Sharing the kinetic energy among the terms of the Cornell potential for bottomonium

In the continuum in three dimensions, H = −0.2∇² + V(r), in GeV and GeV⁻¹, for two quarks of mass 5, with V(r) = −0.4/r + 0.2r. Bound the lowest level E for ℓ = 0, ℓ = 1 and ℓ = 3 by splitting H into two one-term problems. Errors, in brackets, are relative to the kinetic energy.

Bounds are rounded outwards (lower ones down, upper ones up), and the scaled levels ε are rounded down. Errors come from the printed numbers.

Give each term a share x of T = −0.2∇². The lowest level of a sum is at least the sum of the lowest levels, which by scaling are 0.8ε/x for −0.4/r and 0.2x^(1/3) ε for 0.2r. Each ε is the level for coefficients of unit size. It depends on λ, where the centrifugal term is (λ² − ¼)/r². For −1/r, ε = −1/(1 + 2λ)². Validated node counts bound ε from below in the other cases. The best shares make ⟨T⟩ equal in the pieces' own ground states. Next, λ²/r² can have its own shares y, so that a piece's kinetic part is proportional to x(−d²/dr² − 1/(4r²)) + yλ²/r², and its own λ is λ√(y/x). The best y make the pieces agree on ⟨1/r²⟩ too. Moments are uncertified, as is a piece's slack, which is its energy in the true state minus its lowest level. Errors are measured from the middle of the true level's interval.

For ℓ = 0, λ = 0.5, and the true level has 0.038968 < E < 0.038969, ⟨T⟩ ≈ 0.376 and ⟨1/r²⟩ ≈ 3.43. With ε = −0.25 and 2.3381, equal shares give −0.4000 + 0.3712, or E ≥ −0.029 (18%), and ⟨T⟩ ≈ 0.800 and 0.247. Shares 0.731 and 0.269 give −0.2736 + 0.3019, or E ≥ 0.028 (2.9%), with ⟨T⟩ ≈ 0.374 and 0.374, and ⟨1/r²⟩ ≈ 3.74 and 2.70. With both kinds of share:
term | x | y | own λ | ε | level | ⟨1/r²⟩ | share of slack
−0.4/r | 0.63 | 0.842 | 0.57804 | −0.215116 | −0.27316 | 3.48 | 42%
0.2r | 0.37 | 0.158 | 0.32674 | 2.1391 | 0.30713 | 3.48 | 58%
This sums to E ≥ 0.0339 (1.3%), so y removes 54% of the error. The radial function exp(−½r/b) has ⟨H⟩ ≈ 0.05/b² − 0.2/b + 0.6b. At b = 0.36 that is 0.38580 − 0.55556 + 0.21600, so E ≤ 0.0463 (1.9%). The radial function exp(−½(r/b)^1.2) has ⟨H⟩ ≈ 0.09340465/b² − 0.271637/b + 0.417975b. At b = 0.498 that is 0.376626 − 0.545456 + 0.208152, so E ≤ 0.03933 (0.096%).

For ℓ = 1, λ = 1.5, and the true level has 0.4476313 < E < 0.4476314, ⟨T⟩ ≈ 0.314 and ⟨1/r²⟩ ≈ 0.468. With ε = −0.0625 and 3.36125, equal shares give −0.1000 + 0.5336, or E ≥ 0.433 (4.7%), and ⟨T⟩ ≈ 0.200 and 0.356. Shares 0.399 and 0.601 give −0.125313 + 0.567312, or E ≥ 0.4419 (1.8%), with ⟨T⟩ ≈ 0.314 and 0.315, and ⟨1/r²⟩ ≈ 0.523 and 0.441. With both kinds of share:
term | x | y | own λ | ε | level | ⟨1/r²⟩
−0.4/r | 0.23 | 0.474 | 2.1534 | −0.0355098 | −0.123512 | 0.470
0.2r | 0.77 | 0.526 | 1.2398 | 3.11137 | 0.570355 | 0.470
This sums to E ≥ 0.44684 (0.25%), so y removes 86% of the error. The radial function r exp(−½(r/b)^1.5) has ⟨H⟩ ≈ 0.2429667/b² − 0.2166292/b + 0.4319408b. At b = 0.881 that is 0.3130365 − 0.2458901 + 0.3805398, so E ≤ 0.447687 (0.018%).

For ℓ = 3, λ = 3.5, and the true level has 0.8782191 < E < 0.8782192, ⟨T⟩ ≈ 0.384 and ⟨1/r²⟩ ≈ 0.127. With ε = −0.015625 and 5.05092, equal shares give −0.0250 + 0.8018, or E ≥ 0.776 (27%), and ⟨T⟩ ≈ 0.0500 and 0.535. Shares 0.18 and 0.82 give −0.06944 + 0.94552, or E ≥ 0.8760 (0.58%), with ⟨T⟩ ≈ 0.386 and 0.384, and ⟨1/r²⟩ ≈ 0.138 and 0.126. With both kinds of share:
term | x | y | own λ | ε | level | ⟨1/r²⟩
−0.4/r | 0.077 | 0.202 | 5.6689 | −0.0065694 | −0.0682535 | 0.127
0.2r | 0.923 | 0.798 | 3.2544 | 4.85996 | 0.9463750 | 0.127
This sums to E ≥ 0.878121 (0.026%), so y removes 96% of the error. The radial function r³ exp(−½(r/b)^1.6) has ⟨H⟩ ≈ 0.4599148/b² − 0.149721/b + 0.5766158b. At b = 1.09 that is 0.3871011 − 0.1373587 + 0.6285112, so E ≤ 0.878254 (0.0091%).